He₂³⁺ at a bond length of 2, lowest σu state: a two-sided bound from Temple's inequality, and the terms that raise the lower bound

An electron moves around two fixed nuclei on the z axis: A, of charge 2, at z = −1, and B, of charge 2, at z = 1. Its distances are a from A and b from B. E is the lowest level with angular momentum 0 about the z axis that is odd in z. In atomic units, without the constant Coulomb energy between A and B,
  H = −∇²/2 + V, with V = −2/a − 2/b.
The task is to bound E from both sides, without a basis set. Proved bounds are rounded outwards at each step, starting from unrounded values. The window and the final percentages come from the printed energies, and a number after “at most” is rounded up.

Use the prolate spheroidal coordinates λ = (a + b)/2 and μ = (a − b)/2, and let p = λ² − μ², so that λ ≥ 1, −1 ≤ μ ≤ 1 and V = −4λ/p. The lowest state is unique and has no nodes beyond those that its symmetry forces, so it is χ times a function of λ and μ that is even in μ, where χ = z. As ∇²χ = 0, ∇²(χf) = χΔf, where Δf = ∇²f + 2∇χ·∇f/χ. Then
  |∇λ|² = (λ² − 1)/p, |∇μ|² = (1 − μ²)/p, ∇λ·∇μ = 0, Δλ = 4λ/p − 2/(λp), Δμ = 2/(μp) − 4μ/p.

Let E₁ be the next level among states of this form, or the start of their continuum if there is none. On these states (H − E)(H − E₁) ≥ 0, as no level lies between. For a trial state with mean ⟨H⟩ < E₁ and variance σ² = ⟨H²⟩ − ⟨H⟩², that gives
  ⟨H⟩ − σ²/(E₁ − ⟨H⟩) ≤ E ≤ ⟨H⟩ (Temple's inequality).
E₁ may be replaced by a proved lower bound that is still above ⟨H⟩, but not by a variational estimate, which is too high. So first bound E₁ from below.

In every state of this symmetry ⟨1/a⟩ = ⟨1/b⟩, so both nuclei may be put at A. Dropping the condition on parity can then only lower each level. The result is hydrogen-like, with levels −8/n², and among all states with this angular momentum about the axis there is one with n = 1 below those with n = 2. This proves E₁ ≥ −2.

So use E₁ ≥ −2. Now take ψ = χP exp(−S). For any function g,
  H(χg exp(−S)) = χ(Wg + ∇S·∇g − Δg/2) exp(−S), with W = V + ΔS/2 − |∇S|²/2.
The variance is the mean square of Hψ/ψ − ⟨H⟩, the deviation of the local energy. Each round shows how much of it lies in a few regions, but chooses its term by scanning a fixed list of 9 terms for P and 2 for S. A constant in a denominator is tried at two values, and the better is used. Terms are ranked by the lower bound that they give. The best term, one of the next four, the one with the lowest ⟨H⟩ and a few drawn at random are shortlisted and optimized more thoroughly, and the best of them is kept. A large variational calculation, which is no part of the proof, is done first to set the regions and the constants, to measure gains and to judge when to stop.
The tables below are only computed. Those of the shortlists use unrounded values, and leave out near-ties with the best. For each state that is kept, P is optimized again after S is rounded, and ⟨H⟩ and σ² are enclosed by quadrature with rigorous error bounds.

Start with S = 3λ and P = 1. The local energy is
  W = −3/(λp) − 4.5(λ² − 1)/p + 2λ/p,
so its mean and variance follow from those of its terms, which are shown rounded:
  term | mean | covariances with the terms so far
  1/(λp) | 0.9000 | 0.9350
  (λ² − 1)/p | 0.5714 | −0.0886, 0.07252
  λ/p | 1.3071 | 0.9132, −0.0480, 0.9192
Then ⟨H⟩ ≈ −2.6571 and σ² ≤ 1.08. Temple's correction is at most 1.08/0.657 ≤ 1.65, which proves −4.31 ≤ E ≤ −2.657.

Round 1. Of four regions, which may overlap, those with the most variance are:
  region | probability | share of σ² | mean deviation there
  min(a, b) < 0.25 | 8% | 57% | −1.7
  λ < 1.05 | 9% | 46% | 0.2
  μ² < 0.2 | 14% | 13% | 0.9
With S = αλ, some shortlisted terms for P have these values of ∇S·∇g − Δg/2:
  g = 1/(1 + λ): (−1/(λ(1 + λ)²) − α(λ² − 1)/(1 + λ)² + 2λ/(1 + λ)² − (λ² − 1)/(1 + λ)³)/p
  g = λμ²: (−3λ + μ²/λ − αμ² + 3λμ² + αλ²μ²)/p
  g = μ⁴: 2(7μ⁴ − 5μ²)/p
  g = λ³: (6λ − 3αλ² − 9λ³ + 3αλ⁴)/p
With all the parameters optimized again for each shortlisted term:
  term | its coefficient | ⟨H⟩ | σ² | lower bound
  μ² in S | −0.53 | −2.7744 | 0.0302 | −2.813
  1/(1 + λ) in P | 20000 | −2.6627 | 1.02 | −4.20
  λμ² in P | 0.77 | −2.7556 | 0.120 | −2.915
  μ⁴ in P | 0.41 | −2.7627 | 0.139 | −2.945
  λ³ in P | 0.22 | −2.6726 | 0.942 | −4.07
Keep μ² in S. Rounded, S = 2.88λ − 0.53μ² and P = 1.
Then ⟨H⟩ ≈ −2.77464 and σ² ≤ 0.0301. Temple's correction is at most 0.0301/0.774 ≤ 0.0389, which proves −2.8136 ≤ E ≤ −2.7746.

Round 2. Of four regions, which may overlap, those with the most variance are:
  region | probability | share of σ² | mean deviation there
  min(a, b) < 0.25 | 10% | 26% | 0.01
  λ < 1.05 | 8% | 17% | −0.18
  λ > 1.99 | 5% | 32% | −0.42
With S = αλ + βμ², some shortlisted terms for P have these values of ∇S·∇g − Δg/2:
  g = μ⁶: (3(9μ⁶ − 7μ⁴) + 12β(μ⁶ − μ⁸))/p
  g = λ²: (3 − 2αλ − 5λ² + 2αλ³)/p
  g = μ²: (−3 + 5μ² + 4βμ² − 4βμ⁴)/p
  g = λ³: (6λ − 3αλ² − 9λ³ + 3αλ⁴)/p
  g = 1/λ²: (1/λ⁴ + 2α/λ³ + 1/λ² − 2α/λ)/p
With all the parameters optimized again for each shortlisted term:
  term | its coefficient | ⟨H⟩ | σ² | lower bound
  μ⁶ in P | −0.010 | −2.77440 | 0.0296 | −2.8127
  λ² in P | 0.19 | −2.77824 | 0.0151 | −2.7976
  μ² in P | 0.27 | −2.77443 | 0.0294 | −2.8123
  λ³ in P | 0.11 | −2.78182 | 0.00291 | −2.7855
  1/λ² in P | 0.24 | −2.78176 | 0.00278 | −2.7853
Keep 1/λ² in P, although λ³ in P gives a lower ⟨H⟩. Rounded, S = 2.6λ − 0.52μ² and P = 1 + 0.25/λ².
Then ⟨H⟩ ≈ −2.781830 and σ² ≤ 0.00276. Temple's correction is at most 0.00276/0.781 ≤ 0.00354, which proves −2.78538 ≤ E ≤ −2.78183.

Round 3. Of four regions, which may overlap, those with the most variance are:
  region | probability | share of σ² | mean deviation there
  min(a, b) < 0.25 | 9% | 27% | −0.043
  λ < 1.05 | 8% | 28% | 0.01
  μ² < 0.2 | 8% | 29% | 0.088
With S = αλ + βμ², some shortlisted terms for P have these values of ∇S·∇g − Δg/2:
  g = μ⁴: (−10μ² + 14μ⁴ + 8βμ⁴ − 8βμ⁶)/p
  g = 1/(1 + λ): (−1/(λ(1 + λ)²) − α(λ² − 1)/(1 + λ)² + 2λ/(1 + λ)² − (λ² − 1)/(1 + λ)³)/p
With all the parameters optimized again for each shortlisted term:
  term | its coefficient | ⟨H⟩ | σ² | lower bound
  μ⁴ in P | −0.045 | −2.781970 | 8.79×10⁻⁴ | −2.78309
  1/(1 + λ) in P | −110 | −2.782017 | 0.00189 | −2.78444
  μ⁴ in S | 0.040 | −2.781994 | 7.70×10⁻⁴ | −2.78298
  λ³ in P | 0.017 | −2.781998 | 0.00198 | −2.78452
Keep μ⁴ in S, although 1/(1 + λ) in P gives a lower ⟨H⟩. Rounded, S = 2.6λ − 0.58μ² + 0.038μ⁴ and P = 1 + 0.253/λ².
Then ⟨H⟩ ≈ −2.7820093 and σ² ≤ 7.63×10⁻⁴. Temple's correction is at most 7.63×10⁻⁴/0.782 ≤ 9.76×10⁻⁴, which proves −2.782986 ≤ E ≤ −2.782009.

Round 4. Of four regions, which may overlap, those with the most variance are:
  region | probability | share of σ² | mean deviation there
  min(a, b) < 0.25 | 10% | 19% | −0.015
  λ < 1.05 | 8% | 10% | 0.016
  λ > 1.99 | 7% | 50% | −0.062
With S = αλ + βμ² + γμ⁴, some shortlisted terms for P have these values of ∇S·∇g − Δg/2:
  g = 1/(1 + λ): (−1/(λ(1 + λ)²) − α(λ² − 1)/(1 + λ)² + 2λ/(1 + λ)² − (λ² − 1)/(1 + λ)³)/p
  g = λ²: (3 − 2αλ − 5λ² + 2αλ³)/p
  g = λ³: (6λ − 3αλ² − 9λ³ + 3αλ⁴)/p
  g = λ: (1/λ − α − 2λ + αλ²)/p
  g = μ⁴: (2(7μ⁴ − 5μ²) + 8β(μ⁴ − μ⁶) + 16γ(μ⁶ − μ⁸))/p
With all the parameters optimized again for each shortlisted term:
  term | its coefficient | ⟨H⟩ | σ² | lower bound
  1/(1 + λ) in P | −98 | −2.78220123 | 2.04×10⁻⁵ | −2.7822273
  λ² in P | 0.088 | −2.78213855 | 2.30×10⁻⁴ | −2.782433
  λ³ in P | 0.015 | −2.78218478 | 9.09×10⁻⁵ | −2.7823010
  λ in P | no gain (meaning under about 1% of what is left to gain)
  μ⁴ in P | 0.020 | −2.78199704 | 7.59×10⁻⁴ | −2.782967
Keep 1/(1 + λ) in P. Rounded, S = 2.23λ − 0.582μ² + 0.0385μ⁴ and P = 1 − 11.14/λ² − 112/(1 + λ).
Then ⟨H⟩ ≈ −2.78220124 and σ² ≤ 2.05×10⁻⁵. Temple's correction is at most 2.05×10⁻⁵/0.782 ≤ 2.63×10⁻⁵, which proves −2.7822276 ≤ E ≤ −2.7822012.

Round 5. Of four regions, which may overlap, those with the most variance are:
  region | probability | share of σ² | mean deviation there
  min(a, b) < 0.25 | 10% | 32% | −0.0006
  λ < 1.05 | 7% | 26% | 0.0025
  μ² < 0.2 | 8% | 20% | 0.0055
With S = αλ + βμ² + γμ⁴, some shortlisted terms for P have these values of ∇S·∇g − Δg/2:
  g = μ⁶: (3(9μ⁶ − 7μ⁴) + 12β(μ⁶ − μ⁸) + 24γ(μ⁸ − μ¹⁰))/p
  g = 1/(3 + λ): (−1/(λ(3 + λ)²) − α(λ² − 1)/(3 + λ)² + 2λ/(3 + λ)² − (λ² − 1)/(3 + λ)³)/p
  g = μ²: (−3 + 5μ² + 4βμ² − 4βμ⁴ + 8γμ⁴ − 8γμ⁶)/p
With all the parameters optimized again for each shortlisted term:
  term | its coefficient | ⟨H⟩ | σ² | lower bound
  λ in P | 2.7 | −2.78220199 | 1.10×10⁻⁵ | −2.7822160
  μ⁴ in P | no gain
  μ⁶ in P | −0.81 | −2.78220110 | 1.55×10⁻⁵ | −2.7822209
  1/(3 + λ) in P | −5.0 | −2.78220206 | 1.07×10⁻⁵ | −2.7822157
  λ³ in P | −0.0060 | −2.78220102 | 2.00×10⁻⁵ | −2.7822266
  μ² in P | no gain
Keep 1/(3 + λ) in P. Rounded, S = 2.46λ − 0.582μ² + 0.0383μ⁴ and P = 1 + 0.147/λ² + 2.87/(1 + λ) − 5.05/(3 + λ).
Then ⟨H⟩ ≈ −2.78220205 and σ² ≤ 1.09×10⁻⁵. Temple's correction is at most 1.09×10⁻⁵/0.782 ≤ 1.40×10⁻⁵, which proves −2.7822161 ≤ E ≤ −2.7822020.
Only five rounds were planned, so stop here.

The window is 1.4×10⁻⁵ wide, at most 5.1×10⁻⁶ of the binding energy below the continuum for this symmetry at 0. The large variational calculation gives E ≈ −2.7822026 and E₁ ≤ −0.96 (computed). So 96% of the window lies below E, and a better bound on E₁ could cut Temple's correction by at most 58%.